Delsarte–Yudin bounds for 17 particles on the sphere S² with the attractive–repulsive power law r⁴ − 2r³

N = 17 classical particles lie on the unit sphere in ℝ³, and r is the chord between two. The energy E sums r⁴ − 2r³ over all 136 pairs, and E₀ is its minimum. Particles may coincide.

Bounds, including those on the energy's second difference in N, are rounded outwards (lower ones down, upper ones up). Gaps and the slack on the trial come from the printed bounds, and shares of the slack are rounded so that they add up.

Write r⁴ − 2r³ as f(t), with t = x·y = 1 − r²/2. The zonal polynomials of S² are P₁ = t, P₂ = (3t² − 1)/2, P₃ = (5t³ − 3t)/2, P₄ = (35t⁴ − 30t² + 3)/8, P₅ = (63t⁵ − 70t³ + 15t)/8, … By the addition theorem, each structure factor S_k = 1 + (2/17) Σ_pairs P_k(t) is a sum of squares. For h = Σ c_k P_k,
E = 144.5 c₀ − 8.5 h(1) + Σ_pairs (f − h) + 8.5 Σ_(k≥1) c_k S_k,
so E₀ ≥ 144.5 c₀ − 8.5 h(1) if h ≤ f and c₁, c₂, … ≥ 0. Numerically f = −1.07 + 0.229 P₁ + 1.14 P₂ − 0.194 P₃ − 0.0575 P₄ − 0.0234 P₅ − 0.0114 P₆ + … The negative P₃ term rules out h = f.

Linear programs find h, and interval arithmetic proves h ≤ f. The dual optimum (uncertified) gives a particle w partners at each contact point t, and its first negative S_k shows the least degree worth trying next.
degree | t (w) with w ≥ 0.01 | f(t) | lower bound | next S_k ≤ −0.002 (k ≤ 30) | seconds
1 | −0.063 (16) | −1.68 | −228.5 | S₂ = −6.9 | 0.04
2 | −0.333 (12.8), 1 (3.3) | −1.598, 0 | −173.204 | – | 0.03

The best of 300 descents puts the particles on 4 sites, to within r = 0.02: 1 site holding 5 and 3 sites holding 4. Pairs of sites lie at t = −0.365 (×3), −0.300 (×3). Its S_k start 0.12, 0.022, 9.4, 4.5, 0.11, 6.6. Its verified energy gives −173.204 ≤ E₀ ≤ −172.772. Random positions average −145.07, so the correlation energy (the amount that the upper bound saves) is 27.70. Relative to the correlation energy, the gap is 201% at degree 1 and 1.6% at 2.

A short certificate is exactly
h = −1.19871 + 0.165 P₁ + 1.0337 P₂,
with h ≤ f proved on 19 subintervals. It has h(1) = −0.00001 against f(1) = 0, so E₀ ≥ −173.214. Its slack on the trial is 0.442. From unrounded values, the S_k supply 81.7% of that, including S₁ (36.8%) and S₂ (44.9%). The table shares out the rest, assigning the trial's pairs to the nearest local minimum of f − h.
t | P₁, P₂ | f | h | pairs | share of slack
−0.333 | −0.333, −0.334 | −1.59848 | −1.59857 | 108 | 18.2%
1 | 1, 1 | 0 | −0.00001 | 28 | 0.1%

The same h gives E₀ ≥ −0.599355N² + 0.000005N for every N.
N | lower | trial's sites × occupancy | upper
15 | −134.855 | 3×4 + 1×3 | −134.454
16 | −153.43480 | 4×4 | −153.42583
17 | −173.214 | 1×5 + 3×4 | −172.772
18 | −194.191 | 2×5 + 2×4 | −193.628
19 | −216.368 | 3×5 + 1×4 | −215.957
With the best bounds for 17, this puts E₀(18) − 2E₀(17) + E₀(16) between −2.1 and −0.6.

Must particles come close? If all pairs have r ≥ r₀, h ≤ f is only needed there, and degree 30 gives E ≥ −173.177 for r₀ = 0.02, E ≥ −173.042 for r₀ = 0.05 and E ≥ −172.584 for r₀ = 0.1. The last exceeds the upper bound, so every ground state has a pair with r < 0.1.